Finite-size gap criteria for a qutrit chain with a matrix-product ground state

On an infinite chain with the states |0⟩, |1⟩, |2⟩, Ω has amplitudes ⋯A(s₁)A(s₂)⋯, where
A(0) = [[2,0], [0,−2]]
A(1) = [[0,1], [2,0]]
A(2) = [[1,0], [0,1]]
In H = Σhᵢ, each h projects 2 adjacent sites on the kernel of their density matrix in Ω. Bound the bulk gap Δ.

All bounds are rounded outwards (lower ones down, upper ones up). The percentage width comes from the printed bounds, as does the factor after “at least”, which is rounded down.

The entries of A(s₁)A(s₂) give the 2-site states that occur in Ω:
(1,1): 4|00⟩ + 2|02⟩ + 2|11⟩ + 2|20⟩ + |22⟩
(1,2): 2|01⟩ − 2|10⟩ + |12⟩ + |21⟩
(2,1): −4|01⟩ + 4|10⟩ + 2|12⟩ + 2|21⟩
(2,2): 4|00⟩ − 2|02⟩ + 2|11⟩ − 2|20⟩ + |22⟩
They span 4 of 9 dimensions. Products of length 2 span all 2×2 matrices and 3 sites have exactly 4 zero-energy states. So on any longer stretch those differ only by their end indices, and Ω is the infinite chain's only one. The range of h is the orthogonal complement, spanned by these orthogonal vectors (squared norms in brackets):
φ₁ = |00⟩ − 2|11⟩ (5); φ₂ = 2|00⟩ + |11⟩ − 10|22⟩ (105)
φ₃ = |01⟩ + |10⟩ (2)
φ₄ = |02⟩ − |20⟩ (2)
φ₅ = |12⟩ − |21⟩ (2)

H² is H plus anticommutators, and only those of overlapping terms can be negative. Projectors obey {h₁,h₂} ≥ −c(h₁ + h₂), where c² is the largest eigenvalue x < 1 of h₁h₂. Its distinct blocks with such an x above 0, with the inner products of the unnormalized vectors:
φ₁|0⟩, φ₂|0⟩, φ₃|1⟩, φ₄|2⟩ against |0⟩φ₁, |0⟩φ₂, |1⟩φ₃, |2⟩φ₄: [[1,2,−2,0], [2,4,1,10], [−2,1,1,0], [0,−10,0,−1]]; (1764x − 121)(4x − 1)(x − 1)² = 0; x = 1/4
φ₁|1⟩, φ₂|1⟩, φ₃|0⟩, φ₅|2⟩ against |1⟩φ₁, |1⟩φ₂, |0⟩φ₃, |2⟩φ₅: [[4,−2,1,0], [−2,1,2,10], [1,2,1,0], [0,−10,0,−1]]; (1764x − 169)(4x − 1)(x − 1)² = 0; x = 1/4
φ₁|2⟩, φ₂|2⟩, φ₄|0⟩, φ₅|1⟩ against |2⟩φ₁, |2⟩φ₂, |0⟩φ₄, |1⟩φ₅: [[0,0,1,−2], [0,100,2,1], [−1,−2,−1,0], [2,−1,0,−1]]; (1764x − 361)(4x − 1)(x − 1)² = 0; x = 1/4
φ₃|2⟩, φ₄|1⟩, φ₅|0⟩ against |2⟩φ₃, |1⟩φ₄, |0⟩φ₅: [[0,1,1], [−1,0,−1], [−1,−1,0]]; (4x − 1)²(x − 1) = 0; x = 1/4
So c ≤ 1/2: H² ≥ (1 − 2c)H just fails.

Finite-size criteria. Let εₘ be the least nonzero level of m consecutive terms. Here ε₆ ≥ 0.1451, so for weights wⱼ the translates of (Σwⱼhⱼ)² sum to at least ε₆(Σwⱼ)²H/6, by Cauchy–Schwarz. That sum counts the products of terms n apart with weight qₙ = Σwⱼwⱼ₊ₙ. Compared with q₁H², it lacks only products of commuting terms, which are ≥ 0, and h² = h bounds its excess.
Knabe's flat weights: w = (1, 1, 1, 1, 1, 1), q = (6, 5, 4, 3, 2, 1), so 5H² + H ≥ (6²/6)·0.1451H, which is empty unless ε₆ > 1/6.
Gosset and Mozgunov's j(m + 1 − j): w = (3, 5, 6, 6, 5, 3), q = (140, 126, 96, 61, 30, 9), so 126H² + 14H ≥ (28²/6)·0.1451H, and Δ ≥ 0.0393.

The transfer map E(X) = ΣA(s)XA(s)ᵀ is [[5,1], [4,5]] on X₁₁,X₂₂ and [[−3,2], [2,−3]] on X₁₂,X₂₁. From (x + 5)(x + 1)(x − 3)(x − 7) = 0 its top eigenvalue is λ = 7, with left eigenvector L = diag(2, 1) and right R = diag(1, 2). The next in modulus is −5, so the correlation length is 2.97.

Upper bound. Superpose, with phases zˣ = e^(ikx), the states in which site x has B in place of A, where B(0) = e₁₂ + 2e₂₁, B(1) = −e₁₁ + e₂₂, B(2) = 0 in matrix units eᵢⱼ. A term of H feels only the copies with B under it, and each φ with N ≠ 0 contributes:
φ | N = ⟨φ|BA + zAB⟩ | tr(N†LNR)/‖φ‖²
φ₂ | (−5+5z)e₁₂ + (10−10z)e₂₁ | 80/21 − (80/21) cos k
φ₄ | (1−z)e₁₂ + (2−2z)e₂₁ | 8 − 8 cos k
φ₅ | (−1+z)e₁₁ + (1−z)e₂₂ | 4 − 4 cos k
The sum 332/21 − (332/21) cos k, over λ²tr(LR) = 196, is the energy per site: 166/1029 at k = π. Copies 0,1,2,3 sites apart overlap by 3/7, −18/49, 90/343, −450/2401, and the Fourier sum of all overlaps is the squared norm per site, 3. So Δ ≤ 0.0538. The single mode Σₓe^(ikx)(Oₓ − ⟨O⟩)Ω with O = |0⟩⟨1| and k = π gives 122/735. Optimizing B on 1, 2, 3, 4, 5 sites (8, 24, 72, 216, 648 parameters, 3 s) gives Δ ≤ 0.0538, 0.05351, 0.05349, 0.05348, 0.05348 at k = π.

The lower bounds from each length follow, except Knabe's, which is never positive. A semidefinite program also finds a γ for which H² − γH splits into positive m-term pieces and positive distant products, so Δ ≥ γ.
m | largest matrix | εₘ ≥ | Gosset–Mozgunov | unknowns in the program | γ | seconds
2 | 7 | 1/2 | none | 6 | none | 0.01
3 | 21 | 0.3174 | 0.0241 | 78 | 0.0388 | 0.06
4 | 61 | 0.2282 | 0.0335 | 780 | 0.0502 | 0.6
5 | 183 | 0.1769 | 0.0372 | 7260 | 0.05271 | 75
6 | 547 | 0.1451 | 0.0393 | – | not run | 1

So 0.05271 ≤ Δ ≤ 0.05348, a width of 1.4% of the upper bound. The level ε₆ exceeds Δ by a factor of at least 2.7.

Multiplying A(2) by t and rebuilding h gives these brackets, from γ on 4 terms and B on 4 sites:
t | correlation length | Δ
1/3 | 27.0 | 0.000617 to 0.000686
1/2 | 12.0 | 0.00312 to 0.00347
1 | 2.97 | 0.0502 to 0.0535
2 | 1.96 | 0.113 to 0.115
3 | 3.22 | 0.0414 to 0.0459